Proving Temple's hypothesis for ¹A₁, ³A₁ and ³B₂ in BHe₂⁷⁺ (equilateral triangle, R = 0.8 bohr)

Two electrons move in the continuum around fixed nuclei: B, He(1) and He(2) form an equilateral triangle of side R, where R = 0.8. In atomic units Ĥ = h₁ + h₂ + 1/r₁₂, with h = −∇²/2 − 5/r_B − 2/r_He(1) − 2/r_He(2). Energies omit the nuclear repulsion, 4/0.8 + 2·10/0.8 = 30. The point group is C2v, with B at (0, 0, 0.31), He(1) at (0, 0.40, −0.38) and He(2) at (0, −0.40, −0.38). In each of the sectors ¹A₁ (totally symmetric), ³A₁ and ³B₂ (transforming like y), the levels are E₀ ≤ E₁ ≤ …, with each multiplet counted once. How much repulsion must a bound on E₁ keep for Temple's inequality to bound E₀?

Bounds are rounded outwards (lower ones and ρ down, upper ones up). Gaps and widths come from the printed numbers, and the gaps are rounded up.

For a normalized ψ of K symmetrized correlated Gaussians, λ = ⟨Ĥ⟩ is an upper bound and r = (Ĥ − λ)ψ is the residual. If λ < ρ ≤ E₁, then (Ĥ − E₀)(Ĥ − ρ) ≥ 0, which gives Temple's E₀ ≥ λ − ‖r‖²/(ρ − λ). Even with half its kinetic energy, h is certified to stay above −32. So with T the electrons' kinetic energy and any s > 0, Ĥ + c ≥ (T + s)/2 for c = 64 + s/2. Dividing the product by Ĥ + c discounts the residual's short wavelengths, and gives the weighted bound E₀ ≥ λ − μ(ρ + c)/(ρ − λ) for a certified μ ≥ 2⟨r|(T + s)⁻¹|r⟩. Both norms are rounded up far enough to cover the rounding of λ.

The states of h below −1.86 are counted by the eigenvalues above 1 of its Birman–Schwinger kernel. Expanding that in 1950 Sturmians, with a bound on the rest, shows that eigenvalue number 31 is at most 0.963, so there are only 30: 13×a₁ + 7×b₂ + 7×b₁ + 3×a₂. Gaussian orbitals |i⟩ approximate those, and 2×b₂ + 4×a₁ + 2×b₁ + a₂ more, marked °, allow for correlation. Bounds on their residuals prove h ≥ Σ eᵢ|i⟩⟨i| − 1.86(1 − P), where P projects on all 39. These are the main ones used below, with their radius about the centre of charge, their mean inverse distance from each kind of centre (which shows where they sit) and their e:

orbital | √⟨r²⟩ | ⟨1/r_B⟩ | ⟨1/r_He(1)⟩ | e
1a₁ | 0.441 | 4.91 | 1.32 | −17.631
2a₁ | 0.687 | 1.71 | 2.07 | −10.116
1b₂ | 0.793 | 1.41 | 1.72 | −8.306
3a₁ | 1.2 | 1.44 | 0.84 | −6.163
2b₂ | 1.1 | 1.16 | 1.18 | −4.993
4a₁ | 1.2 | 1.07 | 1.09 | −4.801
3b₂ | 1.8 | 0.75 | 0.77 | −3.862
7a₁ | 2.2 | 0.72 | 0.52 | −3.181
4b₂ | 2.3 | 0.60 | 0.61 | −2.697
8a₁ | 2.3 | 0.62 | 0.63 | −2.686
5b₂ | 2.0 | 0.59 | 0.60 | −2.615
13a₁ | 3.7 | 0.44 | 0.34 | −1.940
8b₂° | 1.3 | 1.65 | 1.92 | −1.110
14a₁° | 1.3 | 2.30 | 1.37 | −1.048
16a₁° | 1.3 | 2.20 | 1.45 | −0.406
17a₁° | 1.4 | 4.02 | 0.97 | 0.369

Without repulsion a configuration has its bare energy, the sum of its e. A state with an electron outside P is only known to lie above −17.631 − 1.86 = −19.491, a ceiling on every bound from these orbitals. Bazley's projection restores part of the repulsion: by Cauchy–Schwarz, 1/r₁₂ is at least the operator that is (Q r₁₂ Q)⁻¹ on a set Q of configurations and 0 elsewhere, so that replacement lowers every level. A bound is set either by an eigenvalue of the matrix inside Q or by something left outside. Q starts from the lowest two configurations. Each later step adds the lowest one outside if that holds the bound down, and otherwise the one that gains most at that step. The first few give a certificate: with their bare energies D on a diagonal and a rounded matrix M ≥ Q r₁₂ Q, completing squares in D + M⁻¹ − x leaves as many negative ones as there are eigenvalues below x. That is done with the exact M⁻¹ and shown rounded, without terms under 0.0005, and rounding M and x can leave it a little below the table's row for the same configurations. The conclusions use each table's last row, and not these short certificates. Each table also shows how far below λ the two bounds on E₀ fall with that ρ, rounded up.

¹A₁ has 17·18/2 (a₁⊗a₁) + 9·10/2 (b₂⊗b₂) + 9·10/2 (b₁⊗b₁) + 4·5/2 (a₂⊗a₂) = 253 configurations. With K = 256 (68 s), λ = −32.3522703, ‖r‖² = 2.17, s = 20, c = 74 and μ = 2.15×10⁻⁶.

added to Q | its bare energy | ρ set by | ρ | ρ − λ | Temple gap | weighted gap
nothing |  | 1a₁ 2a₁ | −27.747 | 4.6052703 | 0.472 | 0.0000216
(1a₁)² | −17.631 − 17.631 = −35.262 | 1a₁ 2a₁ | −27.747 | 4.6052703 | 0.472 | 0.0000216
1a₁ 2a₁ | −17.631 − 10.116 = −27.747 | Q's matrix | −26.430 | 5.9222703 | 0.367 | 0.0000173
1a₁ 4a₁ | −17.631 − 4.801 = −22.432 | Q's matrix | −26.388 | 5.9642703 | 0.364 | 0.0000172
1a₁ 16a₁° | −17.631 − 0.406 = −18.037 | Q's matrix | −26.367 | 5.9852703 | 0.363 | 0.0000172
1a₁ 14a₁° | −17.631 − 1.048 = −18.679 | Q's matrix | −26.347 | 6.0052703 | 0.362 | 0.0000171
1a₁ 8a₁ | −17.631 − 2.686 = −20.317 | Q's matrix | −26.318 | 6.0342703 | 0.360 | 0.0000170
all 253 |  | Q's matrix | −26.186 | 6.1662703 | 0.352 | 0.0000167

Dropping the repulsion already gives ρ > λ. For the first three, with x = −26.39:

rows of M | rows of M⁻¹, to four decimals | diagonal of D + M⁻¹ − x
0.448  −0.111  −0.023 | 2.3220  0.3443  0.0894 | −6.5500
−0.111  0.797  −0.186 | 0.3443  1.3486  0.1971 | −0.0084
−0.023  −0.186  1.313 | 0.0894  0.1971  0.7911 | 4.7491

The quadratic form is about −6.550(v₁ − 0.053v₂ − 0.014v₃)² + 4.750(v₃ + 0.042v₂)² + 0.0012v₂². Outside Q nothing is below 1a₁ 3a₁ at −23.794, so E₁ ≥ −26.39, against the table's −26.388.

³A₁ has 17·16/2 (a₁⊗a₁) + 9·8/2 (b₂⊗b₂) + 9·8/2 (b₁⊗b₁) + 4·3/2 (a₂⊗a₂) = 214 configurations. With K = 256 (71 s), λ = −26.469041, ‖r‖² = 2.16, s = 20, c = 74 and μ = 8.94×10⁻⁶.

added to Q | its bare energy | ρ set by | ρ | ρ − λ | Temple gap | weighted gap
nothing |  | 1a₁ 3a₁ | −23.794 | 2.675041 | 0.808 | 0.000168
1a₁ 2a₁ | −17.631 − 10.116 = −27.747 | 1a₁ 3a₁ | −23.794 | 2.675041 | 0.808 | 0.000168
1a₁ 3a₁ | −17.631 − 6.163 = −23.794 | Q's matrix | −22.836 | 3.633041 | 0.595 | 0.000126
1a₁ 7a₁ | −17.631 − 3.181 = −20.812 | Q's matrix | −22.806 | 3.663041 | 0.590 | 0.000125
1a₁ 17a₁° | −17.631 + 0.369 = −17.262 | Q's matrix | −22.785 | 3.684041 | 0.587 | 0.000125
1a₁ 13a₁ | −17.631 − 1.940 = −19.571 | Q's matrix | −22.764 | 3.705041 | 0.583 | 0.000124
2a₁ 3a₁ | −10.116 − 6.163 = −16.279 | Q's matrix | −22.759 | 3.710041 | 0.583 | 0.000124
all 214 |  | Q's matrix | −22.722 | 3.747041 | 0.577 | 0.000123

Dropping the repulsion already gives ρ > λ. For the first three, with x = −22.808:

rows of M | rows of M⁻¹, to four decimals | diagonal of D + M⁻¹ − x
0.887  −0.055  −0.017 | 1.1317  0.0643  0.0184 | −3.8073
−0.055  1.049  −0.281 | 0.0643  0.9938  0.1385 | 0.0078
−0.017  −0.281  2.024 | 0.0184  0.1385  0.5135 | 2.5095

The quadratic form is about −3.807(v₁ − 0.017v₂ − 0.005v₃)² + 2.510(v₃ + 0.055v₂)² + 0.0012v₂². Outside Q nothing is below 1a₁ 4a₁ at −22.432, so E₁ ≥ −22.808, against the table's −22.806.

³B₂ has 17·9 (a₁⊗b₂) + 9·4 (b₁⊗a₂) = 189 configurations. With K = 256 (70 s), λ = −24.679734, ‖r‖² = 2.28, s = 20, c = 74 and μ = 1.20×10⁻⁵.

added to Q | its bare energy | ρ set by | ρ | ρ − λ | Temple gap | weighted gap
nothing |  | 1a₁ 2b₂ | −22.624 | 2.055734 | 1.11 | 0.000300
1a₁ 1b₂ | −17.631 − 8.306 = −25.937 | 1a₁ 2b₂ | −22.624 | 2.055734 | 1.11 | 0.000300
1a₁ 2b₂ | −17.631 − 4.993 = −22.624 | Q's matrix | −21.713 | 2.966734 | 0.769 | 0.000212
1a₁ 4b₂ | −17.631 − 2.697 = −20.328 | Q's matrix | −21.689 | 2.990734 | 0.763 | 0.000210
1a₁ 8b₂° | −17.631 − 1.110 = −18.741 | Q's matrix | −21.659 | 3.020734 | 0.755 | 0.000208
1a₁ 5b₂ | −17.631 − 2.615 = −20.246 | Q's matrix | −21.653 | 3.026734 | 0.754 | 0.000208
3a₁ 2b₂ | −6.163 − 4.993 = −11.156 | Q's matrix | −21.650 | 3.029734 | 0.753 | 0.000208
all 189 |  | Q's matrix | −21.628 | 3.051734 | 0.748 | 0.000206

Dropping the repulsion already gives ρ > λ. For the first three, with x = −21.69:

rows of M | rows of M⁻¹, to four decimals | diagonal of D + M⁻¹ − x
0.906  −0.088  −0.019 | 1.1133  0.0940  0.0220 | −3.1337
−0.088  1.109  −0.285 | 0.0940  0.9410  0.1240 | 0.0070
−0.019  −0.285  2.177 | 0.0220  0.1240  0.4758 | 1.8378

The quadratic form is about −3.134(v₁ − 0.030v₂ − 0.007v₃)² + 1.838(v₃ + 0.068v₂)² + 0.0014v₂². Outside Q nothing is below 1a₁ 3b₂ at −21.493, so E₁ ≥ −21.69, against the table's −21.689.

Below, E₀ is enclosed by λ and the smallest gap. Separate Ritz calculations bound E₁ from above. The width of E₀'s enclosure is given relative to the ionization energy (the ion's ground energy, from a separate trial function, less this level's upper bound: −17.623 + 32.352 = 14.729 for ¹A₁, −17.623 + 26.469 = 8.846 for ³A₁, −17.623 + 24.679 = 7.056 for ³B₂).

sector | leading configurations of E₀ → E₁ (uncertified) | E₀ | width | E₁ | E₁ − E₀
¹A₁ | (1a₁)² (98%) → 1a₁ 2a₁ (98%) | [−32.3522870, −32.3522703] | 0.00011% | [−26.186, −26.070] | [6.166, 6.283]
³A₁ | 1a₁ 2a₁ (over 99%) → 1a₁ 3a₁ (98%) | [−26.469164, −26.469041] | 0.0014% | [−22.722, −22.694] | [3.747, 3.776]
³B₂ | 1a₁ 1b₂ (99%) → 1a₁ 2b₂ (98%) | [−24.679940, −24.679734] | 0.0029% | [−21.628, −21.571] | [3.051, 3.109]

The second Ritz value of ψ's Gaussians, −26.066 in ¹A₁, −22.678 in ³A₁ and −21.555 in ³B₂, is above E₁ and would be a false ρ. The lowest triplet is ³A₁, as the same methods give ³B₂ ≥ −24.679940, ³B₁ ≥ −23.604 and ³A₂ ≥ −20.977.